Frustration among 13 commuting Pauli strings on six qubits

Each site has a spin ½ with Pauli matrices X, Y, Z, and a string is a product of these. Using the relations among its commuting terms, find the lowest eigenvalue E₀ of
  (a) H = 5Y₁X₂ + 5Z₄X₆ + 5X₁Y₂X₅ − 2Y₁Y₃Y₅ − 5X₂Y₃Y₅ + 4Y₃X₄Z₆ − 4Y₃Y₄Y₆ + 3X₃X₅X₆ − 3Z₁Z₂X₃Z₄ − 4Y₁X₂Z₄X₆ − 4Y₁Z₃Z₅X₆ + 4Y₁Y₄Y₅Y₆ − 3X₂Z₃Z₅X₆
  (b) H = −2Z₁Z₂ + 2X₄Y₆ − Y₁X₂Z₅ − Z₁X₃Y₅ − Z₂X₃Y₅ − Z₃X₄Z₅ + 3X₃Z₄X₆ − Y₁Y₂X₃X₅ + Z₁Y₃X₄X₅ − 2Z₁Y₄Y₅Z₆ − Z₂Y₃X₄X₅ − Z₂Y₃X₅Y₆ + 2Y₃Z₄Z₅Z₆
  (c) H = −Y₁Z₂ − Z₄X₆ − X₁Y₂X₅ − Y₁Y₃Y₅ − Z₂Y₃Y₅ − X₃Z₄X₅ + Y₃X₄Z₆ − Y₃Y₄Y₆ − Y₁Y₄Y₅Y₆ − Z₂Z₃Z₄Z₅ − Z₂Y₄Y₅Y₆ − Z₃Y₄X₅Z₆ − Z₃X₄X₅Y₆
  (d) H = −5Z₁Z₂ − 5X₄Y₆ − 2Y₁Y₂X₅ − 4Z₁Y₃Y₅ − 5Z₃X₄X₅ − 3Y₃Y₄Z₆ − 4Y₃Z₄X₆ − 5Z₃X₅Y₆ − 5Y₁Y₂Z₃X₄ + 3Y₁X₂Y₃Z₅ − 4X₁X₂Z₃Y₆ − 5Z₁Z₂X₄Y₆ − 3Z₂X₃X₄Z₅

(a) Give each string the sign that H favours: g₁ = −Y₁X₂, g₂ = −Z₄X₆, g₃ = −X₁Y₂X₅, g₄ = Y₁Y₃Y₅, g₅ = X₂Y₃Y₅, g₆ = −Y₃X₄Z₆, g₇ = Y₃Y₄Y₆, g₈ = −X₃X₅X₆, g₉ = Z₁Z₂X₃Z₄, g₁₀ = Y₁X₂Z₄X₆, g₁₁ = Y₁Z₃Z₅X₆, g₁₂ = −Y₁Y₄Y₅Y₆, g₁₃ = X₂Z₃Z₅X₆. With the projectors uₖ = (1 − gₖ)/2,
  H = −51 + 10u₁ + 10u₂ + 10u₃ + 4u₄ + 10u₅ + 8u₆ + 8u₇ + 6u₈ + 6u₉ + 8u₁₀ + 8u₁₁ + 8u₁₂ + 6u₁₃.

Where a product is −1, at least one factor is −1. Among the frustrated products are
  g₁g₁₁g₁₃ = (−X₂Z₃Z₅X₆)(X₂Z₃Z₅X₆) = −1, so u₁ + u₁₁ + u₁₃ ≥ 1
  g₄g₇g₁₂ = (Y₁Y₄Y₅Y₆)(−Y₁Y₄Y₅Y₆) = −1, so u₄ + u₇ + u₁₂ ≥ 1
  g₁g₅g₈g₁₁ = (−Y₁Y₃Y₅)(−X₃X₅X₆)(Y₁Z₃Z₅X₆) = (−Y₁Z₃Z₅X₆)(Y₁Z₃Z₅X₆) = −1, so u₁ + u₅ + u₈ + u₁₁ ≥ 1
With weights 6, 4 and 2 they add up to 8u₁ + 4u₄ + 2u₅ + 4u₇ + 2u₈ + 8u₁₁ + 4u₁₂ + 6u₁₃ ≥ 12. No coefficient exceeds H's, so E₀ ≥ −51 + 12 = −39.

The strings g₁, g₂, g₃, g₄, g₆ and g₈ are independent, so some state has g₁ = g₂ = g₃ = g₆ = g₈ = 1, g₄ = −1. In it
  g₅ = −g₁g₄ = 1
  g₇ = g₂g₆ = 1
  g₉ = g₁g₂g₃g₈ = 1
  g₁₀ = g₁g₂ = 1
  g₁₁ = g₄g₈ = −1
  g₁₂ = −g₂g₄g₆ = 1
  g₁₃ = −g₁g₄g₈ = 1
It pays for g₄ and g₁₁, and has energy −51 + 4 + 8 = −39. The bounds meet, so E₀ = −39.

(b) Let g₁ = Z₁Z₂, g₂ = −X₄Y₆, g₃ = Y₁X₂Z₅, g₄ = Z₁X₃Y₅, g₅ = Z₂X₃Y₅, g₆ = Z₃X₄Z₅, g₇ = −X₃Z₄X₆, g₈ = Y₁Y₂X₃X₅, g₉ = −Z₁Y₃X₄X₅, g₁₀ = Z₁Y₄Y₅Z₆, g₁₁ = Z₂Y₃X₄X₅, g₁₂ = Z₂Y₃X₅Y₆, g₁₃ = −Y₃Z₄Z₅Z₆. Then
  H = −19 + 4u₁ + 4u₂ + 2u₃ + 2u₄ + 2u₅ + 2u₆ + 6u₇ + 2u₈ + 2u₉ + 4u₁₀ + 2u₁₁ + 2u₁₂ + 4u₁₃.

Among the frustrated products are
  g₂g₁₁g₁₂ = (−Z₂Y₃X₅Y₆)(Z₂Y₃X₅Y₆) = −1, so u₂ + u₁₁ + u₁₂ ≥ 1
  g₃g₅g₈ = (−Y₁Y₂X₃X₅)(Y₁Y₂X₃X₅) = −1, so u₃ + u₅ + u₈ ≥ 1
  g₉g₁₀g₁₃ = (Y₃Z₄Z₅Z₆)(−Y₃Z₄Z₅Z₆) = −1, so u₉ + u₁₀ + u₁₃ ≥ 1
  g₂g₄g₇g₁₀ = (−Z₁X₃X₄Y₅Y₆)(−X₃Z₄X₆)(Z₁Y₄Y₅Z₆) = (−Z₁Y₄Y₅Z₆)(Z₁Y₄Y₅Z₆) = −1, so u₂ + u₄ + u₇ + u₁₀ ≥ 1
With weights 2, 2, 2 and 2 they add up to 4u₂ + 2u₃ + 2u₄ + 2u₅ + 2u₇ + 2u₈ + 2u₉ + 4u₁₀ + 2u₁₁ + 2u₁₂ + 2u₁₃ ≥ 8, so E₀ ≥ −19 + 8 = −11.

The strings g₁, g₂, g₃, g₄, g₆ and g₇ are independent, so some state has g₁ = g₃ = g₄ = g₆ = g₇ = 1, g₂ = −1. In it
  g₅ = g₁g₄ = 1
  g₈ = −g₁g₃g₄ = −1
  g₉ = −g₄g₆ = −1
  g₁₀ = −g₂g₄g₇ = 1
  g₁₁ = g₁g₄g₆ = 1
  g₁₂ = −g₁g₂g₄g₆ = 1
  g₁₃ = −g₂g₆g₇ = 1
It pays for g₂, g₈ and g₉, and has energy −19 + 4 + 2 + 2 = −11. The bounds meet, so E₀ = −11.

(c) Let g₁ = Y₁Z₂, g₂ = Z₄X₆, g₃ = X₁Y₂X₅, g₄ = Y₁Y₃Y₅, g₅ = Z₂Y₃Y₅, g₆ = X₃Z₄X₅, g₇ = −Y₃X₄Z₆, g₈ = Y₃Y₄Y₆, g₉ = Y₁Y₄Y₅Y₆, g₁₀ = Z₂Z₃Z₄Z₅, g₁₁ = Z₂Y₄Y₅Y₆, g₁₂ = Z₃Y₄X₅Z₆, g₁₃ = Z₃X₄X₅Y₆. Then
  H = −13 + 2u₁ + 2u₂ + 2u₃ + 2u₄ + 2u₅ + 2u₆ + 2u₇ + 2u₈ + 2u₉ + 2u₁₀ + 2u₁₁ + 2u₁₂ + 2u₁₃.

Among the frustrated products are
  g₂g₇g₈ = (−Y₃Y₄Y₆)(Y₃Y₄Y₆) = −1, so u₂ + u₇ + u₈ ≥ 1
  g₅g₆g₁₀ = (−Z₂Z₃Z₄Z₅)(Z₂Z₃Z₄Z₅) = −1, so u₅ + u₆ + u₁₀ ≥ 1
With weights 2 and 2 they add up to 2u₂ + 2u₅ + 2u₆ + 2u₇ + 2u₈ + 2u₁₀ ≥ 4, so E₀ ≥ −13 + 4 = −9.

The strings g₁, g₂, g₃, g₄, g₆ and g₇ are independent, so some state has g₁ = g₃ = g₄ = g₆ = g₇ = 1, g₂ = −1. In it
  g₅ = g₁g₄ = 1
  g₈ = −g₂g₇ = 1
  g₉ = −g₂g₄g₇ = 1
  g₁₀ = −g₁g₄g₆ = −1
  g₁₁ = −g₁g₂g₄g₇ = 1
  g₁₂ = g₆g₇ = 1
  g₁₃ = −g₂g₆g₇ = 1
It pays for g₂ and g₁₀, and has energy −13 + 2 + 2 = −9. The bounds meet, so E₀ = −9.

(d) Let g₁ = Z₁Z₂, g₂ = X₄Y₆, g₃ = Y₁Y₂X₅, g₄ = Z₁Y₃Y₅, g₅ = Z₃X₄X₅, g₆ = Y₃Y₄Z₆, g₇ = Y₃Z₄X₆, g₈ = Z₃X₅Y₆, g₉ = Y₁Y₂Z₃X₄, g₁₀ = −Y₁X₂Y₃Z₅, g₁₁ = X₁X₂Z₃Y₆, g₁₂ = Z₁Z₂X₄Y₆, g₁₃ = Z₂X₃X₄Z₅. Then
  H = −53 + 10u₁ + 10u₂ + 4u₃ + 8u₄ + 10u₅ + 6u₆ + 8u₇ + 10u₈ + 10u₉ + 6u₁₀ + 8u₁₁ + 10u₁₂ + 6u₁₃.

Among the frustrated products are
  g₂g₆g₇ = (−Y₃Z₄X₆)(Y₃Z₄X₆) = −1, so u₂ + u₆ + u₇ ≥ 1
  g₉g₁₁g₁₂ = (−Z₁Z₂X₄Y₆)(Z₁Z₂X₄Y₆) = −1, so u₉ + u₁₁ + u₁₂ ≥ 1
With weights 6 and 8 they add up to 6u₂ + 6u₆ + 6u₇ + 8u₉ + 8u₁₁ + 8u₁₂ ≥ 14, so E₀ ≥ −53 + 14 = −39.

The strings g₁, g₂, g₃, g₄, g₅ and g₆ are independent, so some state has g₁ = g₂ = g₃ = g₄ = g₅ = 1, g₆ = −1. In it
  g₇ = −g₂g₆ = 1
  g₈ = g₂g₅ = 1
  g₉ = g₃g₅ = 1
  g₁₀ = g₁g₃g₄ = 1
  g₁₁ = −g₁g₂g₃g₅ = −1
  g₁₂ = g₁g₂ = 1
  g₁₃ = g₁g₄g₅ = 1
It pays for g₆ and g₁₁, and has energy −53 + 6 + 8 = −39. The bounds meet, so E₀ = −39.